A waveguide of width 2 with two bulges

x | 0 | 3 | 9 | 11 | 12 | 14 | 20 | 22 | 25
ceiling | 2 | 1 | 3 | 1 | 1 | 3 | 1 | 1 | 2
floor | 0 | 0 | 0 | 0 | 0 | 0 | 0 | 0 | 0

Two hard walls run straight between these heights, and level beyond them. Bound the eigenvalues λₙ of −∇² below the continuum.

Bounds are rounded outwards (lower ones down, upper ones up), and all levels with the potential V are rounded down. Gaps and percentages come from the printed numbers.

The continuum's edge is π²/4 = 2.467401. A cross-section of width w costs at least V = π²/w², so the lowest level of −f″ + Vf is a lower bound. Trial states f(x) times the local transverse ground state instead see W = V + (π²(a² + ab + b²)/3 + (a − b)²/4)/w², where a and b are the floor's and ceiling's slopes. So every level of −f″ + Wf is an upper bound (Born–Huang).

x | w | a, b | Ww²
0 to 3 | 2 to 1 | 0, −1/3 | 28π²/27 + 1/36 = 10.26
3 to 9 | 1 to 3 | 0, 1/3 | 28π²/27 + 1/36 = 10.26
9 to 11 | 3 to 1 | 0, −1 | 4π²/3 + 1/4 = 13.41
11 to 12 | 1 | 0, 0 | π² = 9.870
12 to 14 | 1 to 3 | 0, 1 | 4π²/3 + 1/4 = 13.41
14 to 20 | 3 to 1 | 0, −1/3 | 28π²/27 + 1/36 = 10.26
20 to 22 | 1 | 0, 0 | π² = 9.870
22 to 25 | 1 to 2 | 0, 1/3 | 28π²/27 + 1/36 = 10.26

At the energy edge − κ², the solution that decays on the left starts with f′/f = κ. By Sturm, a level lies lower exactly if f has a node or ends with f′/f < −κ. In unit steps, integrate with each step's least V at κ = 0.95, and with its largest W at κ = 0.34. The integration carries unrounded values.

to x | w there | least V | f′/f | largest W | f′/f
1 | 5/3 | 2.467 | 0.950 | 3.695 | 1.040
2 | 4/3 | 3.553 | 1.378 | 5.773 | 1.824
3 | 1 | 5.552 | 1.983 | 10.263 | 2.808
4 | 4/3 | 5.552 | 1.996 | 10.263 | 2.813
5 | 5/3 | 3.553 | 1.439 | 5.773 | 1.869
6 | 2 | 2.467 | 1.010 | 3.695 | 1.214
7 | 7/3 | 1.813 | 0.641 | 2.566 | 0.662
8 | 8/3 | 1.388 | 0.269 | 1.885 | 0.059
9 | 3 | 1.097 | −0.219 | 1.443 | −1.179
10 | 2 | 1.097 | −1.052 | 3.352 | −4.1
11 | 1 | 2.467 | −1.926 | 13.409 | node
12 | 1 | 9.870 | 2.792 | 9.870 | –
13 | 2 | 2.467 | 1.101 | 13.409 | –
14 | 3 | 1.097 | 0.235 | 3.352 | –
15 | 8/3 | 1.097 | −0.253 | 1.443 | –
16 | 7/3 | 1.388 | −0.603 | 1.885 | –
17 | 2 | 1.813 | −0.846 | 2.566 | –
18 | 5/3 | 2.467 | −0.420 | 3.695 | –
19 | 4/3 | 3.553 | 1.130 | 5.773 | –
20 | 1 | 5.552 | 1.976 | 10.263 | –
21 | 1 | 9.870 | 2.878 | 9.870 | –
22 | 1 | 9.870 | 2.882 | 9.870 | –
23 | 4/3 | 5.552 | 2.010 | 10.263 | –
24 | 5/3 | 3.553 | 1.440 | 5.773 | –
25 | 2 | 2.467 | 1.010 | 3.695 | –

The first ends above −0.95 with no node, so no level is below 1.564. The second has a node, so λ₁ ≤ 2.352. These and finer steps give these levels, where with V only the first is a bound:

step | levels with V | with W
1 | 1.569, 1.572 | 2.348, 2.348
1/4 | 1.737, 1.738 | 2.038, 2.038
1/32 | 1.798, 1.799 | 1.967, 1.968

Cutting off a lead 1.5 widths down with a Robin wall of coefficient κ leaves a tail that costs at least its threshold minus κ². So λₙ is at least the smaller of that and the cut region's n-th level, which finite elements bound by Lehmann–Goerisch. The same functions, with tails that decay at the rate κ, give upper bounds. Binding is the edge minus the upper bound.

n | κ | lower | upper | binding/edge | gap/binding
1 | 0.7433 | 1.91467 | 1.91468 | 22.4% | 0.0018%
2 | 0.7432 | 1.91484 | 1.91485 | 22.4% | 0.0018%

Neumann cuts at x = 0 and 25 leave level 3 at or above 3.078, so exactly two levels lie below the edge. Of the binding energies of the first two, in steps of 1/32, V gives 121% and 121%, and W gives 91% and 90%.